A sum of squares for a multi-spin Ising model in a transverse field on two fused pentagons

Each site has a spin ½ with Pauli matrices X, Y, Z, and a string is a product of these. Enclose the lowest eigenvalue E₀ of
  H = Z₁Z₄Z₅ + Z₁Z₅Z₈ + Z₁Z₂Z₃ − 2Z₆Z₇Z₈ + Z₁Z₅Z₆ + Z₅Z₆Z₇ + Z₁Z₇Z₈ + Z₃Z₄Z₅ − 2Z₂Z₃Z₄ + 2Z₄Z₅Z₆ + Z₁Z₂Z₅ + 2Z₁Z₂Z₈ − 3X₁ − 3X₂ − X₃ − 3X₄ − 3X₅ − 3X₆ − X₇ − 3X₈

Bounds are rounded outwards (lower ones down, upper ones up). Unless stated otherwise, percentages come from the rounded numbers as printed.

Giving each term its own lowest eigenvalue, E₀ ≥ −36. The aim is to write the energy as a constant plus squares A†A, whose means cannot be negative. H is unchanged by the site permutations (1 5)(2 4)(6 8) and (2 8)(3 7)(4 6). Average the ground state over the group that these generate, and write ≃ between operators that then have equal means. Then H ≃ 4Z₁Z₂Z₅ + 4Z₁Z₂Z₃ − 4Z₂Z₃Z₄ + 4Z₁Z₂Z₈ − 6X₁ − 12X₂ − 2X₃. In A†A, two strings with real coefficients leave a cross term only if they commute, and a relative factor i reverses that. Take
  A₁ = 3 − Z₁Z₄Z₅ − 6Z₂Z₃Z₄ + 4iZ₂Y₃Z₄
    A₁†A₁ = 62 − 6Z₁Z₄Z₅ − 36Z₂Z₃Z₄ + 12Z₁Z₂Z₃Z₅ − 48X₃ ≃ 62 − 6Z₁Z₂Z₅ − 36Z₂Z₃Z₄ + 12Z₁Z₂Z₃Z₅ − 48X₃
  A₂ = 4Z₃Z₄Z₅ − 2Z₄Z₅Z₆ − 3iY₃Z₄Z₅
    A₂†A₂ = 29 − 16Z₃Z₆ − 24X₃ ≃ 29 − 16Z₂Z₇ − 24X₃
  A₃ = 12 + 3Z₁Z₂Z₃ + 3Z₁Z₅Z₆ − 9X₁ + 2iY₁Z₂Z₈ + iY₁Z₅Z₈ + iY₁Z₇Z₈
    A₃†A₃ = 249 + 72Z₁Z₂Z₃ + 72Z₁Z₅Z₆ − 216X₁ + 18Z₂Z₃Z₅Z₆ + 12X₁Z₃Z₈ + 6X₁Z₂Z₃Z₅Z₈ + 6X₁Z₂Z₃Z₇Z₈ + 12X₁Z₂Z₅Z₆Z₈ + 6X₁Z₆Z₈ + 6X₁Z₅Z₆Z₇Z₈ + 36Z₁Z₂Z₈ + 18Z₁Z₅Z₈ + 18Z₁Z₇Z₈ + 4Z₂Z₅ + 4Z₂Z₇ + 2Z₅Z₇ ≃ 249 + 90Z₁Z₂Z₃ + 90Z₁Z₂Z₅ − 216X₁ + 18Z₁Z₂Z₆Z₇ + 12X₁Z₂Z₇ + 6X₁Z₂Z₃Z₅Z₈ + 6X₁Z₂Z₃Z₇Z₈ + 12Z₁Z₂Z₄X₅Z₆ + 6X₁Z₂Z₄ + 6Z₁Z₂Z₃Z₄X₅ + 36Z₁Z₂Z₈ + 4Z₁Z₄ + 4Z₂Z₇ + 2Z₁Z₃
  A₄ = 9 + Z₁Z₄Z₅ + Z₃Z₄Z₅ − 2Z₂Z₃Z₄ + 2Z₄Z₅Z₆ − 8X₄ − iZ₁Z₂Y₅ − iY₅Z₆Z₇
    A₄†A₄ = 157 + 18Z₁Z₄Z₅ + 18Z₃Z₄Z₅ − 36Z₂Z₃Z₄ + 36Z₄Z₅Z₆ − 144X₄ + 2Z₁Z₃ − 4Z₁Z₂Z₃Z₅ + 4Z₁Z₆ − 2Z₂Z₄X₅ − 2Z₁Z₄X₅Z₆Z₇ − 4Z₂Z₅ + 4Z₃Z₆ − 2Z₁Z₂Z₃Z₄X₅ − 2Z₃Z₄X₅Z₆Z₇ − 8Z₂Z₃Z₅Z₆ − 4Z₁Z₂Z₄X₅Z₆ − 4Z₄X₅Z₇ + 2Z₁Z₂Z₆Z₇ ≃ 157 + 18Z₁Z₂Z₅ + 18Z₁Z₂Z₃ − 36Z₂Z₃Z₄ + 36Z₁Z₂Z₈ − 144X₂ + 2Z₁Z₃ − 4Z₁Z₂Z₃Z₅ − 2X₁Z₂Z₄ − 2X₁Z₂Z₃Z₅Z₈ + 4Z₂Z₇ − 2Z₁Z₂Z₃Z₄X₅ − 2X₁Z₂Z₃Z₇Z₈ − 6Z₁Z₂Z₆Z₇ − 4Z₁Z₂Z₄X₅Z₆ − 4X₁Z₂Z₇
Let W = A₁†A₁ + A₂†A₂ + A₃†A₃ + 3A₄†A₄, and compare it with the energy term by term:
operator | coefficient in W | in 36H
Z₁Z₂Z₅ | −6 + 90 + 3·18 = 138 | 144
Z₁Z₂Z₃ | 90 + 3·18 = 144 | 144
Z₂Z₃Z₄ | −36 + 3·(−36) = −144 | −144
Z₁Z₂Z₈ | 36 + 3·36 = 144 | 144
X₁ | −216 | −216
X₂ | 3·(−144) = −432 | −432
X₃ | −48 − 24 = −72 | −72
Z₁Z₂Z₃Z₅ | 12 + 3·(−4) = 0 | 0
Z₂Z₇ | −16 + 4 + 3·4 = 0 | 0
Z₁Z₂Z₆Z₇ | 18 + 3·(−6) = 0 | 0
X₁Z₂Z₇ | 12 + 3·(−4) = 0 | 0
X₁Z₂Z₃Z₅Z₈ | 6 + 3·(−2) = 0 | 0
X₁Z₂Z₃Z₇Z₈ | 6 + 3·(−2) = 0 | 0
Z₁Z₂Z₄X₅Z₆ | 12 + 3·(−4) = 0 | 0
X₁Z₂Z₄ | 6 + 3·(−2) = 0 | 0
Z₁Z₂Z₃Z₄X₅ | 6 + 3·(−2) = 0 | 0
Z₁Z₄ | 4 | 0
Z₁Z₃ | 2 + 3·2 = 8 | 0
1 | 62 + 29 + 249 + 3·157 = 811 | 0
So 36H ≃ W − 811 + 6Z₁Z₂Z₅ − 4Z₁Z₄ − 8Z₁Z₃. As ⟨W⟩ ≥ 0 and no string's mean exceeds 1 in size, E₀ ≥ (−811 − 6 − 4 − 8)/36 = −829/36 ≥ −23.0278.

For an upper bound, start from the state with X₁ = X₂ = X₃ = X₄ = X₅ = X₆ = X₇ = X₈ = 1. With c = cos θ and s = sin θ, U = exp(iθG/2) has U†PU = cP + i·sPG if P anticommutes with G. Apply U in turn for
  G = Y₂Z₃Z₄, c₁ = 24/25, s₁ = 7/25
  G = Z₆Z₇Y₈, c₂ = 24/25, s₂ = 7/25
  G = Y₁Z₂Z₈, c₃ = 40/41, s₃ = −9/41
  G = Z₄Z₅Y₆, c₄ = 40/41, s₄ = −9/41
Only products of the fixed strings have nonzero means in the starting state, so ⟨Z₁Z₄Z₅⟩ = ⟨Z₁Z₅Z₈⟩ = ⟨Z₁Z₂Z₃⟩ = ⟨Z₁Z₅Z₆⟩ = ⟨Z₅Z₆Z₇⟩ = ⟨Z₁Z₇Z₈⟩ = ⟨Z₃Z₄Z₅⟩ = ⟨Z₁Z₂Z₅⟩ = 0, ⟨Z₆Z₇Z₈⟩ = s₂c₄ = 56/205, ⟨Z₂Z₃Z₄⟩ = s₁ = 7/25, ⟨Z₄Z₅Z₆⟩ = c₂s₄ = −216/1025, ⟨Z₁Z₂Z₈⟩ = s₃ = −9/41, ⟨X₁⟩ = c₃ = 40/41, ⟨X₂⟩ = c₁c₃ = 192/205, ⟨X₃⟩ = c₁ = 24/25, ⟨X₄⟩ = c₁c₄ = 192/205, ⟨X₅⟩ = c₄ = 40/41, ⟨X₆⟩ = c₂c₄ = 192/205, ⟨X₇⟩ = c₂ = 24/25, ⟨X₈⟩ = c₂c₃ = 192/205. This gives ⟨H⟩ = −2·(56/205) − 2·(7/25) + 2·(−216/1025) + 2·(−9/41) − 3·(40/41) − 3·(192/205) − 24/25 − 3·(192/205) − 3·(40/41) − 3·(192/205) − 24/25 − 3·(192/205) ≤ −20.9795.

Hence −23.0278 ≤ E₀ ≤ −20.9795, a gap of 9.8% of the trial energy's depth below the spectrum's mean (at 0). Numerically (uncertified) E₀ ≈ −21.5128, so the lower bound has 74% of the slack. Of the unrounded lower bound's slack in the ground state, in shares rounded to add up, the squares in turn hold 14%, 10%, 31%, 14%, and the leftover terms 31%.